Building Bazley's bound for ¹A₁′, ³E′ and ¹E′ in two electrons on three charges 5/4 (equilateral triangle, R = 2.5 bohr)

Two electrons move in the continuum around fixed point charges: X(1), X(2) and X(3) form an equilateral triangle of side R, where R = 2.5. In atomic units Ĥ = h₁ + h₂ + 1/r₁₂, with h = −∇²/2 − (5/4)/r_X(1) − (5/4)/r_X(2) − (5/4)/r_X(3). Energies omit the Coulomb energy among the centres, 3·(25/16)/2.5 = 1.875. The point group is D3h, with X(1) at (1.44, 0, 0), X(2) at (−0.72, 1.25, 0) and X(3) at (−0.72, −1.25, 0). In each of the sectors ¹A₁′ (totally symmetric), ³E′ (transforming like x) and ¹E′, the levels are E₀ ≤ E₁ ≤ …, with each multiplet counted once. Which configurations carry the lower bound on E₀?

Bounds are rounded outwards (lower ones down, upper ones up). Gaps and percentages come from the printed numbers.

The states of h below −0.37 are counted by the eigenvalues above 1 of its Birman–Schwinger kernel. Expanding that in 1518 Sturmians, with a bound on the rest, shows that eigenvalue number 29 is at most 0.958, so there are only 28: 6×a₁′ + 6×e′ + 3×a₂″ + 3×e″ + a₂′. Gaussian orbitals |i⟩ approximate those, and a₂″ + 3×a₁′ + a₂′ + 2×e′ + e″ more, marked °, allow for correlation. Bounds on their residuals prove h ≥ Σ eᵢ|i⟩⟨i| − 0.37(1 − P), where P projects on all 39. These are the main ones used below, with their radius about the centre of charge and their e:

orbital | √⟨r²⟩ | e
1a₁′ | 1.58 | −2.0149
1e′ | 1.91 | −1.5885
1a₂″ | 2.44 | −1.0663
2a₁′ | 3.37 | −0.8681
2e′ | 3.0 | −0.8357
3a₁′ | 3.2 | −0.7267
3e′ | 4.3 | −0.6694
4a₁′ | 5.1 | −0.4955
5a₁′ | 5.8 | −0.4678
6e′ | 7.5 | −0.3855
7a₁′° | 4.2 | −0.2301
8e′° | 4.3 | −0.0760

Without repulsion a configuration has its bare energy, the sum of its e. A state with an electron outside P is only known to lie above −2.0149 − 0.37 = −2.3849, a ceiling on every bound from these orbitals. Bazley's projection restores part of the repulsion: by Cauchy–Schwarz, 1/r₁₂ is at least the operator that is (Q r₁₂ Q)⁻¹ on a set Q of configurations and 0 elsewhere, so that replacement lowers every level. A bound is set either by an eigenvalue of the matrix inside Q or by something left outside. Q starts from the lowest configuration. Each later step adds the lowest one outside if that holds the bound down, and otherwise the one that gains most at that step. The first few give a certificate: with their bare energies D on a diagonal and a rounded matrix M ≥ Q r₁₂ Q, completing squares in D + M⁻¹ − x leaves as many negative ones as there are eigenvalues below x. That is done with the exact M⁻¹ and shown rounded, without terms under 0.0005, and rounding M and x can leave it a little below the table's row for the same configurations. The conclusions use each table's last row, and not these short certificates.

¹A₁′ has 9·10/2 (a₁′⊗a₁′) + 8·9/2 (e′⊗e′) + 4·5/2 (a₂″⊗a₂″) + 4·5/2 (e″⊗e″) + 2·3/2 (a₂′⊗a₂′) = 104 configurations. From above, 128 correlated Gaussians give −3.4805, which leaves 0.5493 to recover from bare (1a₁′)².

added to Q | its bare energy | bound set by | E₀ ≥ | recovered
(1a₁′)² | −2.0149 − 2.0149 = −4.0298 | Q's matrix | −3.5428 | 88.7%
(1e′)² | −1.5885 − 1.5885 = −3.1770 | Q's matrix | −3.5251 | 91.9%
1a₁′ 2a₁′ | −2.0149 − 0.8681 = −2.8830 | Q's matrix | −3.5146 | 93.8%
1a₁′ 7a₁′° | −2.0149 − 0.2301 = −2.2450 | Q's matrix | −3.5121 | 94.2%
1a₁′ 4a₁′ | −2.0149 − 0.4955 = −2.5104 | Q's matrix | −3.5092 | 94.8%
1a₁′ 5a₁′ | −2.0149 − 0.4678 = −2.4827 | Q's matrix | −3.5076 | 95.1%
(1a₂″)² | −1.0663 − 1.0663 = −2.1326 | Q's matrix | −3.5061 | 95.3%
all 104 |  | Q's matrix | −3.4920 | 97.9%

For the first three, with x = −3.517:

rows of M | rows of M⁻¹, to four decimals | diagonal of D + M⁻¹ − x
2.06  −0.60  −0.50 | 0.5419  0.1397  0.0649 | 0.0291
−0.60  2.16  0.36 | 0.1397  0.5073  −0.0332 | 0.8473
−0.50  0.36  3.40 | 0.0649  −0.0332  0.3072 | 0.9412

The quadratic form is about 0.941(v₃ + 0.069v₁ − 0.035v₂)² + 0.846(v₂ + 0.168v₁)² + 0.0008v₁². Outside Q nothing is below 1a₁′ 3a₁′ at −2.7416, so E₀ ≥ −3.517, against the table's −3.5146.

³E′ has 9·8 (a₁′⊗e′) + 8·7/2 (e′⊗e′) + 8·2 (e′⊗a₂′) + 4·4 (a₂″⊗e″) + 4·3/2 (e″⊗e″) = 138 configurations. From above, 256 correlated Gaussians give −3.2035, which leaves 0.3999 to recover from bare 1a₁′ 1e′.

added to Q | its bare energy | bound set by | E₀ ≥ | recovered
1a₁′ 1e′ | −2.0149 − 1.5885 = −3.6034 | Q's matrix | −3.2342 | 92.3%
1e′ 2a₁′ | −1.5885 − 0.8681 = −2.4566 | Q's matrix | −3.2276 | 94.0%
1e′ 2e′ | −1.5885 − 0.8357 = −2.4242 | Q's matrix | −3.2249 | 94.6%
1a₁′ 3e′ | −2.0149 − 0.6694 = −2.6843 | Q's matrix | −3.2230 | 95.1%
1a₁′ 8e′° | −2.0149 − 0.0760 = −2.0909 | Q's matrix | −3.2211 | 95.6%
1e′ 7a₁′° | −1.5885 − 0.2301 = −1.8186 | Q's matrix | −3.2195 | 96.0%
1e′ 4a₁′ | −1.5885 − 0.4955 = −2.0840 | Q's matrix | −3.2171 | 96.6%
all 138 |  | Q's matrix | −3.2076 | 99.0%

For the first three, with x = −3.227:

rows of M | rows of M⁻¹, to four decimals | diagonal of D + M⁻¹ − x
2.72  −0.49  −0.32 | 0.3803  0.0482  0.0333 | 0.0039
−0.49  3.69  0.25 | 0.0482  0.2785  −0.0165 | 1.0489
−0.32  0.25  3.29 | 0.0333  −0.0165  0.3084 | 1.1112

The quadratic form is about 1.111(v₃ + 0.030v₁ − 0.015v₂)² + 1.049(v₂ + 0.046v₁)² + 0.0006v₁². Outside Q nothing is below 1a₁′ 2e′ at −2.8506, so E₀ ≥ −3.227, against the table's −3.2249.

¹E′ has 9·8 (a₁′⊗e′) + 8·9/2 (e′⊗e′) + 8·2 (e′⊗a₂′) + 4·4 (a₂″⊗e″) + 4·5/2 (e″⊗e″) = 150 configurations. From above, 256 correlated Gaussians give −3.0232, which leaves 0.5802 to recover from bare 1a₁′ 1e′.

added to Q | its bare energy | bound set by | E₀ ≥ | recovered
1a₁′ 1e′ | −2.0149 − 1.5885 = −3.6034 | (1e′)² | −3.1770 | 73.5%
(1e′)² | −1.5885 − 1.5885 = −3.1770 | Q's matrix | −3.0755 | 91.0%
1a₁′ 3e′ | −2.0149 − 0.6694 = −2.6843 | Q's matrix | −3.0691 | 92.1%
1a₁′ 8e′° | −2.0149 − 0.0760 = −2.0909 | Q's matrix | −3.0646 | 92.9%
1e′ 2e′ | −1.5885 − 0.8357 = −2.4242 | Q's matrix | −3.0604 | 93.6%
1a₁′ 6e′ | −2.0149 − 0.3855 = −2.4004 | Q's matrix | −3.0568 | 94.2%
1e′ 2a₁′ | −1.5885 − 0.8681 = −2.4566 | Q's matrix | −3.0547 | 94.6%
all 150 |  | Q's matrix | −3.0382 | 97.4%

For the first three, with x = −3.07:

rows of M | rows of M⁻¹, to four decimals | diagonal of D + M⁻¹ − x
1.861  −0.504  −0.410 | 0.5804  0.1156  0.0531 | 0.0470
−0.504  2.478  0.112 | 0.1156  0.4271  −0.0001 | 0.3201
−0.410  0.112  4.236 | 0.0531  −0.0001  0.2412 | 0.6269

The quadratic form is about 0.627(v₃ + 0.085v₁)² + 0.320(v₂ + 0.361v₁)² + 0.0007v₁². Outside Q nothing is below 1a₁′ 2e′ at −2.8506, so E₀ ≥ −3.07, against the table's −3.0691.

Taking out of the full Q every configuration with an orbital of one symmetry lowers the bounds by:

orbitals | ¹A₁′ | ³E′ | ¹E′
a₁′ | 0.5378 (to bare (1a₁′)²) | 0.3958 (to bare 1a₁′ 1e′) | 0.5652 (to bare 1a₁′ 1e′)
e′ | 0.0223 | 0.3958 (to bare 1a₁′ 1e′) | 0.5652 (to bare 1a₁′ 1e′)
a₂″ | 0.0047 | 0.0011 | 0.0037
e″ | 0.0009 | 0.0012 | 0.0037
a₂′ | 0.0001 | 0.0003 | 0.0005

The full bounds took 51 s. In the vector that attains each (uncertified), the slack comes from the projected repulsion and from replacing h by e. Those two parts reach from the unrounded bound up to that vector's own true energy, and so need not add up to the gap to the Gaussians' upper bound. That gap is also given relative to the ionization energy (the ion's ground energy, from a separate trial function, less this level's upper bound: −2.014 + 3.480 = 1.466 for ¹A₁′, −2.014 + 3.203 = 1.189 for ³E′, −2.014 + 3.023 = 1.009 for ¹E′).

sector | leading weights | true − projected repulsion | ⟨h₁ + h₂⟩ − bare | gap
¹A₁′ | (1a₁′)² 0.949, (1e′)² 0.035, 1a₁′ 2a₁′ 0.010 | 0.5003 − 0.4873 = 0.0130 | 0.0013 | 0.0115 (0.78%)
³E′ | 1a₁′ 1e′ 0.989, 1e′ 2a₁′ 0.0035, 1a₁′ 3e′ 0.0022 | 0.3864 − 0.3833 = 0.0031 | 0.0014 | 0.0041 (0.34%)
¹E′ | 1a₁′ 1e′ 0.829, (1e′)² 0.145, 1a₁′ 3e′ 0.013 | 0.4922 − 0.4747 = 0.0175 | 0.0022 | 0.0150 (1.5%)